Zero-point isotope shift between ²⁷Al¹⁴N⁻ and ²⁷Al¹⁵N⁻

The ²Σ⁺ state of ²⁷Al¹⁴N⁻, not rotating and with electron spin ignored, is modelled in cm⁻¹ on the whole line by

H = −5.92478 d²/dx² + V, V = 34470y² + 900y³ + 100y⁴ − 1400y⁵, y = 1 − e⁻ˣ < 1.

Here x = 1.8(r − 1.706) for a bond length r in Å, and the reduced mass 9.21869 u gives the kinetic coefficient K = 5.92478. V was fitted to B3LYP/def2-TZVPPD energies from 1.49 to 2.08 Å (rms error 2 cm⁻¹ about its unrounded minimum) and made to keep a single well outside that range; the rounded numbers define H.

For ²⁷Al¹⁵N⁻ (reduced mass 9.64055 u) V is the same and K = 5.66552. With E(K) the lowest eigenvalue, bound Δ = E(5.92478) − E(5.66552), and the rms spread of r in ²⁷Al¹⁴N⁻. All claims are about this model, not about experiment.

Bounds, including derived ones and any figure marked "at least", are rounded outwards (lower ones down, upper ones up). Percentages of Δ come from the printed bounds, and ⟨V⟩ is the printed upper bound less the kinetic energy.

Sturm's theorem gives V ≥ 34070y², a Morse curve, so at each K used below

E(K) ≥ √(34070K) − K/4.

This is 447.80 for ²⁷Al¹⁴N⁻ and 437.92 for ²⁷Al¹⁵N⁻. The state exp(−px − be⁻ˣ) has kinetic energy Kp/2. For ²⁷Al¹⁴N⁻, p = 75.82 and b = 76.3 give 224.60841 and ⟨V⟩ ≈ 225.87687, so E ≤ 450.48528, with energy variance 1.192. For ²⁷Al¹⁵N⁻, p = 77.52 and b = 78 give 219.59556 and ⟨V⟩ ≈ 220.95403, so E ≤ 440.54959, with energy variance 1.040. From V ≥ 34000y², the next levels are at least 1333.1 and 1303.9. Temple's inequality subtracts 1.192/882.61 and 1.040/863.35, leaving the lower bounds 450.48392 and 440.54838.

Subtracting gives 7.2 ≤ Δ ≤ 12.6 with the Morse bound. But H is linear in K, so E(K) is concave, and the slope Δ/0.25926 lies between those of chords reaching a distance h further out on either side, to fictitious masses. Errors in E are then multiplied by 0.25926/h, while curvature costs more as h grows. With h = 0.8, the Morse formula gives E(6.72478) ≥ 476.97 and E(4.86552) ≥ 405.93, so

(476.97 − 450.48528)/0.8 ≤ Δ/0.25926 ≤ (440.54959 − 405.93)/0.8, or 8.5 ≤ Δ ≤ 11.3.

The table repeats this with three grades of bound on E, each also calculated at the fictitious masses. The last multiplies the trial state by a sextic in y (5 ms per mass), which gives [450.4848336, 450.4848337] and [440.5491879, 440.5491880] for the two real ones.

Δ from | Morse | Temple | Temple, 7 functions
subtraction | [7.2, 12.6] | [9.9343, 9.9369] | [9.9356456, 9.9356458]
h = 3 | [8.5, 12.1] | [8.8, 12.0] | [8.8, 12.0]
h = 0.8 | [8.5, 11.3] | [9.51, 10.44] | [9.51, 10.44]
h = 0.2 | [6.2, 13.5] | [9.74, 10.15] | [9.74, 10.14]
h = 0.06 | [−2, 22] | [9.79, 10.09] | [9.80, 10.08]
h = 0.01 | [−60, 79] | [9.78, 10.09] | [9.82, 10.06]

With the Morse bound, chords at h = 0.8 narrow the width from 54% of Δ to 28%. With Temple's, subtraction (0.026% of Δ) beats the best chords (3.0%, at h = 0.06). With 7 functions, subtraction (2.0×10⁻⁶% of Δ) beats the best chords (2.4%, at h = 0.01). The table's best ends give 9.9356456 ≤ Δ ≤ 9.9356458 cm⁻¹. The harmonic rule √34470·(√5.92478 − √5.66552) = 9.99818 is too high by at least 0.062; less the Morse term 0.25926/4 it is 9.93337, too low by at least 0.0022.

The slope dE/dK is ⟨−d²/dx²⟩. Chords to K = 5.92478 ± 0.006, with 11 functions, put it between 37.8868 and 37.9062, so Heisenberg's inequality gives Var x ≥ 1/(4·37.9062). In the other direction, the sum rule Σₙ(Eₙ − E₀)|x₀ₙ|² = 5.92478 gives Var x ≤ 5.92478/(E₁ − E₀). From V ≥ 34000y², E₂ ≥ 2207, and Lehmann's method with 10 functions proves E₁ − E₀ ≥ 892.46. Dividing by the scale 1.8 Å⁻¹, the rms spread of r in ²⁷Al¹⁴N⁻ lies in [4.511, 4.527] pm. A grid solution has 4.519 pm, with 0.63% of the sum rule beyond n = 1 (both uncertified). The harmonic value 4.4980 pm is too low by at least 0.012 pm.

Gaps and ratios use the printed bounds unless stated. Intermediate decimals and uncertified values are each rounded from full precision.